Consistent marginals for the spin-½ XY bond-alternating chain

Each cell n ∈ ℤ has spins aₙ and bₙ of length ½ (ħ = 1), and

H = Σₙ [−aˣₙbˣₙ − 0.25 aʸₙbʸₙ − 0.75 bˣₙaˣₙ₊₁ − 0.1875 bʸₙaʸₙ₊₁].

Bound the ground-state energy per cell, e, by requiring a cluster's density matrix to look translation invariant.

Gaps and percentages come from the printed, rounded numbers, unless stated otherwise.

On the consecutive sites a₁, b₁, a₂, b₂, a₃ (written a₁…a₃), sharing each term equally among its copies gives

K = −(1/2) (aˣ₁bˣ₁ + aˣ₂bˣ₂) − (1/8) (aʸ₁bʸ₁ + aʸ₂bʸ₂) − (3/8) (bˣ₁aˣ₂ + bˣ₂aˣ₃) − (3/32) (bʸ₁aʸ₂ + bʸ₂aʸ₃),

whose translates add up to H. The sectors of K begin at −0.44866 for even parity of the number of steps down from all spins up and −0.44866 for odd. So e ≥ −0.44866 (bounds are verified and rounded outwards). Averaged over translations, the true state has the same reduced density matrix (marginal) on a₁b₁a₂ and a₂b₂a₃, and minimizing ⟨K⟩ under that condition raises the bound to −0.44598. To see what matters, each row below requires one more operator to have the same mean on all its copies in the cluster. Each was picked for its gain and simplicity, from up to 13 tried at that step.

operator | copies' means in the previous optimal density matrix | e ≥ | part of the full gain so far
bˣₙaˣₙ₊₁ | 0.233, 0.246 | −0.44692 | 65%
aˣₙbˣₙ | 0.249, 0.245 | −0.44603 | 98%

The multipliers of these conditions add terms that cancel between translates. Rounded, they give the certificate

K′ = −0.1 aˣ₁bˣ₁ − 0.9 aˣ₂bˣ₂ − 0.125 aʸ₁bʸ₁ − 0.125 aʸ₂bʸ₂ − 0.6 bˣ₁aˣ₂ − 0.15 bˣ₂aˣ₃ − 0.09375 bʸ₁aʸ₂ − 0.09375 bʸ₂aʸ₃.

The sectors of K′ begin at −0.446104 for even parity and −0.446104 for odd. So e ≥ −0.44611. The last row's −0.44603 uses the multipliers before rounding, and the full −0.44598 uses all the conditions, in separate certificates.

On a₁…a₄, equal shares give −0.44743, and equal marginals on a₁…a₃ and a₂…a₄ give −0.44515.

operator | copies' means in the previous optimal density matrix | e ≥ | part of the full gain so far | lost if only this row is dropped (from unrounded values)
bˣₙaˣₙ₊₁ | 0.233, 0.242, 0.246 | −0.44636 | 47% | 39%
aʸₙbʸₙ | 0.057, 0.032, 0.056 | −0.44586 | 69% | 22%
aˣₙbˣₙ | 0.249, 0.248, 0.245 | −0.44538 | 90% | 18%
bʸₙaʸₙ₊₁ | 0.031, 0.016, 0.031 | −0.44515 | 100% | 10%

Rounded, the multipliers of these conditions give

K″ = −0.01 aˣ₁bˣ₁ − 0.5 aˣ₂bˣ₂ − 0.49 aˣ₃bˣ₃ − 0.06 aʸ₁bʸ₁ − 0.12 aʸ₂bʸ₂ − 0.07 aʸ₃bʸ₃ − 0.36 bˣ₁aˣ₂ − 0.37 bˣ₂aˣ₃ − 0.02 bˣ₃aˣ₄ − 0.05 bʸ₁aʸ₂ − 0.0875 bʸ₂aʸ₃ − 0.05 bʸ₃aʸ₄.

The sectors of K″ begin at −0.445165 for even parity and −0.445165 for odd. So e ≥ −0.44517. The last row's −0.44515 uses the multipliers before rounding, in a separate certificate.

Matrix-product states of bond dimension χ give e ≤ −0.44490 (χ = 2) and −0.44494 (χ = 4 to 32). The best product state found has −0.43750, so the correlation energy is about 0.00744. The table's three lower bounds impose no condition, equal means for the terms of H, and equal marginals. The gap from the third to −0.44494 is given relative to the correlation energy.

best cluster tried of each length | states | no condition | terms of H | marginals | gap | time
a₁b₁a₂ | 8 | −0.4520 | −0.4520 | −0.4520 | 95% | 0.03 s
a₁…b₂ | 16 | −0.4520 | −0.4520 | −0.4520 | 95% | 0.03 s
a₁…a₃ | 32 | −0.44866 | −0.44598 | −0.44598 | 14% | 0.04 s
a₁…b₃ | 64 | −0.4476 | −0.44598 | −0.44598 | 14% | 0.05 s
a₁…a₄ | 128 | −0.44743 | −0.44515 | −0.44515 | 2.8% | 0.1 s
a₁…b₄ | 256 | −0.4466 | −0.44515 | −0.44515 | 2.8% | 0.9 s

Hence −0.44515 ≤ e ≤ −0.44494. The lower bound comes from the marginals on a₁…b₄, by a separate certificate that is not printed. On a₁…b₄, operators outside H add nothing to the digits of −0.44515.

uncertified mean | optimum on 5 spins | on 8 | trial state
aˣₙbˣₙ | 0.247 | 0.248 | 0.248
aʸₙbʸₙ | 0.052 | 0.045 | 0.042
bˣₙaˣₙ₊₁ | 0.241 | 0.242 | 0.243
bʸₙaʸₙ₊₁ | 0.027 | 0.024 | 0.024

The optimum has entropy 1.00 bits on a₁…a₃ but 1.09 on a₁b₁a₂, a drop that no translation-invariant state can have. On a₁…b₄ the drop is 1.0 bits.

With coefficient g on O = bʸₙaʸₙ₊₁, equal marginals within a₁…a₄ and freshly optimized trial states with χ ≤ 16 give:

g | e ≥ | e ≤ | product state | gap | ⟨O⟩ at the optimum | in the trial state
−0.09375 | −0.44347 | −0.44329 | −0.43750 | 3.1% | 0.012 | 0.012
−0.1875 | −0.44515 | −0.44494 | −0.43750 | 2.8% | 0.024 | 0.024
−0.28125 | −0.44801 | −0.44771 | −0.43750 | 2.9% | 0.037 | 0.036
−0.375 | −0.45216 | −0.45161 | −0.43750 | 3.9% | 0.051 | 0.048
−0.5625 | −0.4648 | −0.4629 | −0.4375 | 7.5% | 0.084 | 0.073